6 repelling beads joined by 9 springs

Classical beads a to f move in three dimensions. Each of the springs ab, ac, ae, af, bc, bf, cd, cf, de has the energy r²/2, and each of the 15 pairs of beads adds 1/r², r being their distance. Springs can cross. Enclose the lowest energy E₀.

Bounds are rounded outwards (lower ones down, upper ones up), the best c down, and energies in other dimensions up. Gaps come from the printed bounds.

For any w > 0, 1/r² ≥ m(w) − wr²/2 with m = √(2w), and equality at w = 2/r⁴. Giving each pair a weight w leaves Σ m(w) plus a quadratic form in the positions, with the matrix Ω = L − L(w), where L is the springs' graph Laplacian and L(w) that of the weights. So Ω ⪰ 0 proves E₀ ≥ Σ m(w).

Equal weights. The degrees are 4, 3, 4, 2, 2, 3, and det(λ − L) = λ(λ − 4)(λ² − 6λ + 6)(λ² − 8λ + 14). Its lowest nonzero root, 1.2679, must cover the eigenvalue 6w of L(w), so w = 0.2113 (rounded down) and E₀ ≥ 9.75.

Paths. There are 9, 6 pairs at graph distances D = 1, 2. Try w = c/D⁴. By Cauchy–Schwarz a pair's r² is at most D times the sum of r² along a shortest path, so it loads each spring there by c/D³, shared equally among such paths. The loads, divided by c, are
ae cd: 1 + 3/8 = 1.375
ab ac af bc cf de: 1 + 1/8 = 1.125
bf: 1
Loads up to 1 keep Ω ⪰ 0, so c ≈ 0.7273. The unrounded c gives m ≈ 1.2060, 0.3015 and E₀ ≥ 12.66. Testing Ω directly allows c = 0.8108, for 13.37.

Free weights. E is convex in the Gram matrix of the beads, so its minimum in 5 dimensions is easy to find, and its unrounded distances give the best w, here rounded down.
pairs | D | r | w | m
ab af bc cf | 1 | 1.237 | 0.853 | 1.306139
ac | 1 | 1.204 | 0.95 | 1.378405
ae cd | 1 | 1.340 | 0.619 | 1.112654
bf | 1 | 1.165 | 1.08 | 1.469694
de | 1 | 1.268 | 0.773 | 1.243382
ad ce | 2 | 1.823 | 0.181 | 0.601664
bd be df ef | 2 | 2.410 | 0.0593 | 0.344384
Ω has the diagonal 0.544, 0.095, 0.544, 0.308, 0.308, 0.095, and exact elimination finds only the positive pivots 0.544, 0.06, 0.08, 0.002, 0.0007. So E₀ ≥ 14.1222. Weights of 14 digits (<0.01 s) give 14.131091, and with the best of 150 descents in 3D,
14.131091 ≤ E₀ ≤ 14.131092.

Relative to the upper bound, the gap is 31% with equal weights, 10% with paths, 5.4% with the best c and under 0.0001% with free weights. The relaxed optimum spans 3 dimensions (numerically), with Σx² = 5.13, 1.53, 0.678 along its principal axes. The best energies found in 1D (19.1062) and in 2D (14.5351) obey the same bound.